Quantum Max Cut on a tube of 3 stacked pentagons

On 15 qubits, hᵢⱼ = (1 − SWAPᵢⱼ)/2 projects on a singlet. Bound the top eigenvalue λ of Σ hᵢⱼ over the 25 edges 1–2, 1–5, 1–6, 2–3, 2–7, 3–4, 3–8, 4–5, 4–9, 5–10, 6–7, 6–10, 6–11, 7–8, 7–12, 8–9, 8–13, 9–10, 9–14, 10–15, 11–12, 11–15, 12–13, 13–14, 14–15.

Bounds are rounded outwards (lower ones down, upper ones up). Percentages come from the printed bounds, and the share of λ that the matching achieves is rounded down.

Any state's score bounds λ from below. A maximum cut, {1,3,5,7,9,11,13,15} | {2,4,6,8,10,12,14}, misses 1–5, 6–10, 11–15, and scores 22/2 as a product state. Singlets on the matching 1–5, 3–4, 6–11, 7–12, 8–13, 9–14, 10–15 leave 1/4 on the other edges, and score 7 + 18/4 = 11.5.

From above, a star of d edges has Σh ≤ (d+1)/2, so the positive parts of 2⟨h⟩ − 1 form a fractional matching. Its dual, yᵢ + yⱼ ≥ 1 with y = 1/2 on every vertex, gives λ ≤ (25 + 7.5)/2 = 16.25.

Squares of Hermitian operators are nonnegative, and expand by h² = h and {hᵢⱼ, hᵢₖ} = (hᵢⱼ + hᵢₖ − hⱼₖ)/2. Images are under the 20 symmetries generated by (2 5)(3 4)(7 10)(8 9)(12 15)(13 14), (1 2 3 4 5)(6 7 8 9 10)(11 12 13 14 15) and (1 11)(2 12)(3 13)(4 14)(5 15).
  (2 − (h₁,₂ + h₁,₅ + h₁,₆))² = 4 − 2(h₁,₂ + h₁,₅ + h₁,₆) − 0.5(h₂,₅ + h₂,₆ + h₅,₆), weight 5, 10 images
  (5 − 2(h₁,₆ + h₆,₇ + h₆,₁₀ + h₆,₁₁))² = 25 − 10(h₁,₆ + h₆,₇ + h₆,₁₀ + h₆,₁₁) − 2(h₁,₇ + h₁,₁₀ + h₁,₁₁ + h₇,₁₀ + h₇,₁₁ + h₁₀,₁₁), weight 1, 5 images
The weighted sum is ≥ 0, with constant 10×5×4 + 5×25 = 325. Dropping non-edges, each coefficient of −h should reach 20:
  10 edges like 1–2: 2×5×2 = 20
  10 edges like 1–6: 5×2 + 10 = 20
  6–7, 6–10, 7–8, 8–9, 9–10: 2×10 = 20
So λ ≤ 325/20 = 16.25.

Diagonalization certifies 14.7147 ≤ λ ≤ 14.7148. Measured from the lower end, the stars are 10% off and these squares 10%. At level k of a hierarchy, a semidefinite program finds the best sum of squares of degree-k polynomials in Paulis or swaps:
  Pauli level 1 (10 moments): λ ≤ 22.8515, 55% off
  swap level 1 (251 moments, 0.2 s): λ ≤ 15.3782, 4.5% off
  Pauli level 2 (251 moments, 0.5 s): λ ≤ 15.1158, 2.7% off

Uncertified ⟨h⟩ at swap level 1 (in brackets, one of several top eigenstates, symmetrized), for one edge of each symmetry class: 0.62 (0.57) on 1–2, 0.65 (0.64) on 1–6, 0.53 (0.52) on 6–7. The relaxation puts 31.823 on the 105 pairs within {1…15}, where a total spin ≥ 1/2 allows (15 − 1)(15 + 3)/8 = 31.5. That constraint alone gives 15.2801, closing 15% of the gap.

Total spin 15/2 scores 0. For each lower total spin S, the top eigenvalue, and its bound from swap level 1 with ⟨hS²⟩ = S(S+1)⟨h⟩ imposed:
  S = 13/2, irrep [14,1], dimension 15 − 1 = 14: x/2 ≈ 3.309, where x² − 11x + 29 = 0; bound 3.426
  S = 11/2, irrep [13,2], dimension 105 − 15 = 90: 6.274; bound 6.701
  S = 9/2, irrep [12,3], dimension 455 − 105 = 350: 8.764; bound 9.535
  S = 7/2, irrep [11,4], dimension 1365 − 455 = 910: 10.870; bound 11.730
  S = 5/2, irrep [10,5], dimension 3003 − 1365 = 1638: 12.718; bound 13.394
  S = 3/2, irrep [9,6], dimension 5005 − 3003 = 2002: 13.866; bound 14.577
  S = 1/2, irrep [8,7], dimension 6435 − 5005 = 1430: 14.715; bound 15.280
Only S = 1/2 has a bound reaching λ.

By the printed squares alone, the matching achieves 11.5/16.25 ≥ 70.7% of λ. With an integral matching the star formula would read (25 + 7)/2 = 16, which the squares miss but diagonalization confirms.